Three lower bounds compared for a well between two plateaus

(a) A particle on the line has H = −d²/dx² + V with V = (1/2) tanh⁴x + 9 tanh³x + 12 tanh²x (ħ²/2m = 1). E₀ is its lowest energy. Bound E₀ by a solvable potential, by a factorization and by Temple's inequality.
(b) As in (a), with V = 4 tanh⁴x + 9 tanh³x + 12 tanh²x.

Bounds are rounded outwards (lower ones down, upper ones up), and energy variances are rounded up. Gaps, percentages and ratios of misses come from the rounded numbers as printed.

(a) Put t = tanh x ∈ (−1, 1), so that t′ = 1 − t² and V = t⁴/2 + 9t³ + 12t², which tends to 7/2 on the left and 43/2 on the right.

The Rosen–Morse potential V₀ = 40t²/9 + 10t/9 has levels eₙ = 40/9 − (5/3 − n)² − (25/81)/(5/3 − n)² while 5/3 − n > √5/3, and a continuum from 10/3. Since
  V − V₀ + 1/6 = t⁴/2 + 9t³ + 68t²/9 − 10t/9 + 1/6 = (t − 1/12)²[(t + 1)(t/2 + 103/12) + 67/288] + (1/4)(t + 85/144)² + 169/9216 ≥ 0
min–max gives E₀ ≥ 14/9 − 1/6 = 25/18.

For real W(x), integrating ‖ψ′ + Wψ‖² by parts gives H = A†A + U, with A = d/dx + W and U = V + W′ − W². As A†A ≥ 0, E₀ ≥ inf U, and a number lies under U if the difference can be written with no negative term. With W = kt² + bt + a, U = (1/2 − k²)t⁴ + (−2bk − 2k + 9)t³ + (−2ak − b² − b + 12)t² + (2k − 2ab)t + b − a², and inf U is largest near a = 0.421, b = 2.68 and k = 1.26. For W = 19t²/15 + 8t/3 + 2/5,
  W′ = −38t³/15 − 8t²/3 + 38t/15 + 8/3 and W² = 361t⁴/225 + 304t³/45 + 1828t²/225 + 32t/15 + 4/25
  U = −497t⁴/450 − 13t³/45 + 272t²/225 + 2t/5 + 188/75
  U − 123/50 = (t + 1/6)²[(t + 1)(799/675 − 497t/450) + 53/1800] + (2521/194400 − 8t/1215) ≥ 0
so E₀ ≥ 123/50 = 2.46.

Let E₁ be the bottom of the rest of the spectrum. The Rosen–Morse potential V₀ = 6t² + 2t has levels eₙ = 6 − (2 − n)² − 1/(2 − n)² while 2 − n > 1, and a continuum from 4. Since
  V − V₀ + 1/2 = t⁴/2 + 9t³ + 6t² − 2t + 1/2 = (t + 1)[(25/8)(t − 2/5)² + t²(t/2 + 43/8)] ≥ 0
min–max gives E₁ ≥ 4 − 1/2 = 7/2. If E₁ ≥ ρ, then (H − E₀)(H − ρ) ≥ 0, so a state of mean energy η < ρ and variance σ² gives Temple's bounds η − σ²/(ρ − η) ≤ E₀ ≤ η.

For ψ = (1 + t/2)φ with φ = e^(−x) (sech x)^(5/2), (H − 3)ψ = (t⁵/4 + 5t⁴ + 57t³/8 − t²/4 − 9t/4 − 1/2)φ. Averaging over the normalized φ², (n + 5)⟨tⁿ⁺¹⟩ = n⟨tⁿ⁻¹⟩ − 2⟨tⁿ⟩, so ⟨t⟩ = −2/5, ⟨t²⟩ = 3/10, ⟨t³⟩ = −1/5, ⟨t⁴⟩ = 13/80, ⟨t⁵⟩ = −1/8, ⟨t⁶⟩ = 17/160, ⟨t⁷⟩ = −7/80, ⟨t⁸⟩ = 49/640, ⟨t⁹⟩ = −21/320 and ⟨t¹⁰⟩ = 15/256. Then
  ‖ψ‖² = ⟨t²/4 + t + 1⟩ = 3/40 − 2/5 + 1 = 27/40
  (ψ, (H − 3)ψ) = ⟨t⁶/8 + 11t⁵/4 + 137t⁴/16 + 7t³ − 11t²/8 − 5t/2 − 1/2⟩ = 17/1280 − 11/32 + 1781/1280 − 7/5 − 33/80 + 1 − 1/2 = −161/640
  ‖(H − 3)ψ‖² = ⟨t¹⁰/16 + 5t⁹/2 + 457t⁸/16 + 569t⁷/8 + 3017t⁶/64 − 421t⁵/16 − 37t⁴ − 6t³ + 85t²/16 + 9t/4 + 1/4⟩ = 15/4096 − 21/128 + 22393/10240 − 3983/640 + 51289/10240 + 421/128 − 481/80 + 6/5 + 51/32 − 9/10 + 1/4 = 4751/20480
so η = 3 + (−161/640)/(27/40) = 1135/432 and σ² = (4751/20480)/(27/40) − (161/432)² < 0.205. Thus E₀ ≥ 1135/432 − 0.205/(7/2 − 1135/432) > 2.392.

So 2.460 ≤ E₀ ≤ 2.628, a gap of 19% of the binding energy (0.905 below the continuum at 7/2). Numerically (uncertified) E₀ ≈ 2.5948. On the same scale the lower bounds 1.388, 2.460 and 2.392 miss it by 133%, 15% and 22%, and the upper by 3.7%. Here the factorization comes 0.2028/0.1348 ≈ 1.5 times closer than Temple's inequality.

(b) Put t = tanh x ∈ (−1, 1), so that t′ = 1 − t² and V = 4t⁴ + 9t³ + 12t², which tends to 7 on the left and 25 on the right.

The Rosen–Morse potential V₀ = 70t²/9 + 7t/9 has levels eₙ = 70/9 − (7/3 − n)² − (49/324)/(7/3 − n)² while 7/3 − n > √14/6, and a continuum from 7. Since
  V − V₀ + 1/16 = 4t⁴ + 9t³ + 38t²/9 − 7t/9 + 1/16 = (t − 1/12)²[(t + 1)(4t + 17/3) + 1/72] + (1/8)(t + 11/27)² + 215/93312 ≥ 0
min–max gives E₀ ≥ 83/36 − 1/16 = 323/144.

With W = kt² + bt + a, U = (4 − k²)t⁴ + (−2bk − 2k + 9)t³ + (−2ak − b² − b + 12)t² + (2k − 2ab)t + b − a², and inf U is largest near a = 0.345, b = 3.00 and k = 0.929. For W = 5t²/6 + 3t + 1/3,
  W′ = −5t³/3 − 3t² + 5t/3 + 3 and W² = 25t⁴/36 + 5t³ + 86t²/9 + 2t + 1/9
  U = 119t⁴/36 + 7t³/3 − 5t²/9 − t/3 + 26/9
  U − 14/5 = 119t⁴/36 + 7t³/3 − 5t²/9 − t/3 + 4/45 = (t + 3/5)²[(119/36)(t − 21/85)² + 97/7650] + (263/22500 − t/375) ≥ 0
so E₀ ≥ 14/5 = 2.8.

The Rosen–Morse potential V₀ = 12t² + 4t has levels eₙ = 12 − (3 − n)² − 4/(3 − n)² while 3 − n > √2, and a continuum from 8. Since
  V − V₀ + 1 = 4t⁴ + 9t³ − 4t + 1 = (t + 1)[(t − 1/3)²(4t + 83/12) + (3/4)(t − 5/9)²] ≥ 0
min–max gives E₁ ≥ 7 − 1 = 6.

For ψ = (1 + t/2)φ with φ = e^(−x) sech³x, (H − 3)ψ = (2t⁵ + 17t⁴/2 + 5t³ − 4t² − 5t/2)φ. Averaging over the normalized φ², (n + 6)⟨tⁿ⁺¹⟩ = n⟨tⁿ⁻¹⟩ − 2⟨tⁿ⟩, so ⟨t⟩ = −1/3, ⟨t²⟩ = 5/21, ⟨t³⟩ = −1/7, ⟨t⁴⟩ = 1/9, ⟨t⁵⟩ = −5/63, ⟨t⁶⟩ = 5/77, ⟨t⁷⟩ = −5/99, ⟨t⁸⟩ = 5/117, ⟨t⁹⟩ = −5/143 and ⟨t¹⁰⟩ = 1/33. Then
  ‖ψ‖² = ⟨t²/4 + t + 1⟩ = 5/84 − 1/3 + 1 = 61/84
  (ψ, (H − 3)ψ) = ⟨t⁶ + 25t⁵/4 + 11t⁴ + 3t³ − 21t²/4 − 5t/2⟩ = 5/77 − 125/252 + 11/9 − 3/7 − 5/4 + 5/6 = −25/462
  ‖(H − 3)ψ‖² = ⟨4t¹⁰ + 34t⁹ + 369t⁸/4 + 69t⁷ − 53t⁶ − 165t⁵/2 − 9t⁴ + 20t³ + 25t²/4⟩ = 4/33 − 170/143 + 205/52 − 115/33 − 265/77 + 275/42 − 1 − 20/7 + 125/84 = 127/1001
so η = 3 + (−25/462)/(61/84) = 1963/671 and σ² = (127/1001)/(61/84) − (50/671)² < 0.17. Thus E₀ ≥ 1963/671 − 0.17/(6 − 1963/671) > 2.870.

So 2.870 ≤ E₀ ≤ 2.926, a gap of 1.9% of the zero-point energy. Numerically (uncertified) E₀ ≈ 2.9135. On the same scale the lower bounds 2.243, 2.800 and 2.870 miss it by 23%, 3.9% and 1.5%, and the upper by 0.43%. Here Temple's inequality comes 0.1135/0.0435 ≈ 2.6 times closer than the factorization.